Sum-rule bounds on the π polarizability of tropothione

Tropothione, C₇H₆S, is the planar ring C(S)–CH–CH–CH–CH–CH–CH, numbered 1 to 7 in that order, with S8 on C1. The ring atoms lie on a circle in the yz plane, with z pointing from its centre to C1 and numbers increasing from +z towards +y, and outside bonds are radial. Its bonds, and their symmetric copies, are C1–C2 = 1.45, C2–C3 = 1.37, C3–C4 = 1.43, C4–C5 = 1.37, C1–S8 = 1.68 and C–H = 1.09 Å. Ĥ is the Coulomb Hamiltonian of 8 π electrons (56 more are frozen) in 8 orbitals: π₁² π₂² π₃² π₄² of Hartree–Fock (RHF) in cc-pVDZ, and the 4 virtual π combinations closest to the STO-3G space. Its rounded integrals define a finite-basis problem, not the continuum one. Energies are in Eh, with totals counted from E(RHF) = −666.065 Eh. The Fock levels are π₁ −0.523, π₂ −0.423 (26% on C1), π₃ −0.406 (27% each on C3 and C6), π₄ −0.283 (49% on S8), π₅ 0.114 (32% on C1), π₆ 0.124 (24% each on C2 and C7), π₇ 0.384 (28% on C1) and π₈ 0.390 (26% each on C4 and C5). Percentages are uncertified weights of orbitals on atoms and, below, of vectors in excitations i → a of the RHF determinant (only the largest are listed).

ψ is the lowest of 900 ¹A₁ states (in C₂v). An excited state n, at ω above it, has strength s = |⟨n|Z|ψ⟩|², where Z sums the electrons' coordinates. Bound α_zz = 2Σs/ω, and likewise α_yy, in atomic units, from the sums m_k = Σsωᵏ, which are expectation values in ψ, and a sharp floor under ω. Bounds are rounded outwards. Widths are taken from the printed bounds; other table entries, intermediate steps and diagnostics use unrounded values.

Z takes ψ into 899 excited ¹A₁ states, as 65% π₄ → π₅ and 19% π₃ → π₆. The lowest (65% π₄ → π₅) has ω ≥ Δ = 0.214. Both ψ and Δ come from an untimed diagonalization, and are then verified. The sums are m₀ = 10.5755, m₁ = 3.20909, m₂ = 1.09879 and m₃ = 0.436698. Putting every ω at Δ gives Unsöld's α_zz ≤ 2m₀/Δ = 21.151/0.214 ≈ 98.9. The mean is a₁ = m₁/m₀ = 0.30345, so by convexity α_zz ≥ 21.151/0.30345 ≈ 69.7. With the variance b₁² = m₂/m₀ − a₁² ≈ 0.011820, the worst case is a 2×2 matrix with elements a₁, b₁ and a* that has one level at Δ. That needs a* = 0.214 + 0.011820/(0.30345 − 0.214) ≈ 0.3461, so α_zz ≤ 21.151/(0.30345 − 0.011820/0.3461) ≈ 78.6. From m₃ the true element is a₂ ≈ 0.5227, and 21.151/(0.30345 − 0.011820/0.5227) ≈ 75.3 is a lower bound again. In general the sums through m_2k fix k Lanczos steps, and α_zz = 2m₀/(a₁ − b₁²/(a₂ − b₂²/…)). As the derivatives of 1/ω alternate in sign, this is too low when cut off after a_k (Gauss), and too high when closed by the a* that puts a pole at Δ (Radau):
k | a_k | b_k | a* | α_zz ≥ | ≤ | width/middle
1 | 0.3034 | 0.1087 | 0.3461 | 69.7 | 78.6 | 12%
2 | 0.5227 | 0.2584 | 0.5920 | 75.3 | 77.1 | 2.4%
3 | 0.8987 | 0.3450 | 0.6020 | 76.33 | 76.70 | 0.48%
4 | 0.9999 | 0.4697 | 0.7686 | 76.521 | 76.620 | 0.13%
5 | 1.164 | 0.5180 | 0.8932 | 76.576 | 76.604 | 0.037%
6 | 1.415 | 0.6966 | 1.144 | 76.5911 | 76.6001 | 0.012%

The 6 steps take 8 ms. At k = 2, Gauss puts the rounded strengths 9.04 at 0.259 and 1.53 at 0.567, and Radau 5.31 at 0.214, 5.07 at 0.376 and 0.20 at 0.828. The uncertified spectrum's main lines are 4.18 at 0.215 (65% π₄ → π₅), 3.24 at 0.284 (26% π₃ → π₆) and 1.98 at 0.414 (40% π₃ → π₆). Radau's pole at Δ gives 64% of its bound, and the real level 51% of α_zz. The upper side has 25% of the unrounded slack. The oscillator strengths sum to 2m₁ = 6.42, against 8 active electrons.

Y takes ψ into 864 excited ¹B₂ states, as 36% π₂ → π₆, 29% π₃ → π₅ and 12% π₄ → π₆. The lowest (53% π₄ → π₆) has ω ≥ Δ = 0.189. Here m₀ = 4.491, so α_yy ≤ 8.982/0.189 ≈ 47.6, and then:
k | a_k | b_k | a* | α_yy ≥ | ≤ | width/middle
1 | 0.4063 | 0.09052 | 0.2267 | 22.1 | 24.3 | 9.5%
2 | 0.6273 | 0.2991 | 0.4123 | 22.83 | 23.25 | 1.8%
3 | 0.8766 | 0.4285 | 0.5844 | 22.98 | 23.10 | 0.52%
4 | 0.9477 | 0.5004 | 0.8781 | 23.040 | 23.079 | 0.17%

By each table's last row, the difference α_zz − α_yy lies in [53.5121, 53.5601], and its sign is settled at k = 1. At a frequency ν < 0.214, 2/ω becomes 1/(ω − ν) + 1/(ω + ν). At k = 6, the ν² coefficient of α_zz lies in [1214.0, 1217.4], and α_zz(ν) in:
ν | k = 1 | k = 2 | k = 6
0.064 | [72.9, 84.8] | [79.9, 82.7] | [81.967, 81.997]
0.13 | [85.3, 115.0] | [99.2, 109.7] | [106.58, 106.94]
0.19 | [114, 303] | [157, 271] | [224, 243]